Gap of an XYZ ferromagnet at its factorizing field on the triangular lattice

Spins ½ sit on the triangular lattice (each site has 6 neighbours). H sums a term h over the bonds: P + 2Q, where P projects on |↑↑⟩ − 3|↓↓⟩ and Q on the singlet. Bound the least nonzero level Δ in the limit of large tori.

All bounds are rounded outwards (lower ones down, upper ones up). The percentage width comes from the printed bounds.

In Pauli matrices, h = 3/4 − (13/20)XX′ − (7/20)YY′ − (1/4)ZZ′ − (1/5)(Z + Z′). The two uniform products of |↑⟩ ± (√3/3)|↓⟩ have zero energy, and overlap by 1/2 per site.

Upper bounds. Call one ground state's spin 0 and the orthogonal spin 1. Then h gives 01 the energy 13/10 and 11 the energy 2/5, with amplitude −7/10 for 01 ↔ 10 and −√3/5 for 01 ↔ 11. Waves of a few flips become orthogonal to both ground states on large tori. One flip spread evenly over all sites costs 6 × 3/5 = 18/5. The normalized uniform waves of one flip and two on bonds have the matrix [[18/5,−6/5], [−6/5,53/5]], whose lowest level gives Δ ≤ 3.41. Bloch waves of all configurations within 1, 2, 3, 4 moves of one flip (4, 21, 118, 690 per cell, 0.5 s) give 3.41, 3.36, 3.35, 3.34, and 94.4% of the best one's weight is on single flips. Allowing up to 5 moves gains nothing in the first 3 digits.

Lower bounds come from H² ≥ γH. In H², products of disjoint bonds are ≥ 0, and adjacent ones obey {h,h′} ≥ −c(h + h′), with c set by the worse parity sector of three spins:
on ↓↑↑, ↑↓↑, ↑↑↓, ↓↓↓: h + h′ = [[11,−10,0,−3], [−10,20,−10,0], [0,−10,11,−3], [−3,0,−3,18]]/10, {h,h′} = [[20,−110,109,−57], [−110,200,−110,60], [109,−110,20,−57], [−57,60,−57,162]]/100, c = 89/110
Also h ≤ h² ≤ 2h. So each bond is left with γ = 1 − 10 × 89/110 ≈ −7.1, which proves nothing.

Knabe's argument squares the star of bonds at each site, which counts each adjacent pair once and each h² twice. The star of 6 has gap ≥ 0.691. Then each bond is left with γ = 0.691 + 0.691 − 2 ≈ −0.62, which proves nothing.
The triangles of bonds have gap 6/5. Square each instead, correct the count of h², and pay c for the adjacent pairs left over. Then each bond is left with γ = 2 × 6/5 − 2 − 6 × 89/110 ≈ −4.5, which proves nothing.

A semidefinite program instead splits H² − γH, sharing out its nearby products and each P and Q among clusters so that every cluster's operator is ≥ 0:
clusters added | shapes so far | unknown weights | Δ ≥ | seconds
three connected sites | 3 | 6 | fails (≈ −0.89) | 0.02
a site with its neighbours and all their mutual bonds | 4 | 19 | 2.06 | 0.2
all connected sets of 4 | 11 | 71 | 2.06 | 0.3
all connected sets of 5 | 33 | 377 | 2.35 | 0.9
Without the products of disjoint bonds, the last row would give 0.648.

So 2.35 ≤ Δ ≤ 3.34, a width of 30% of the upper bound.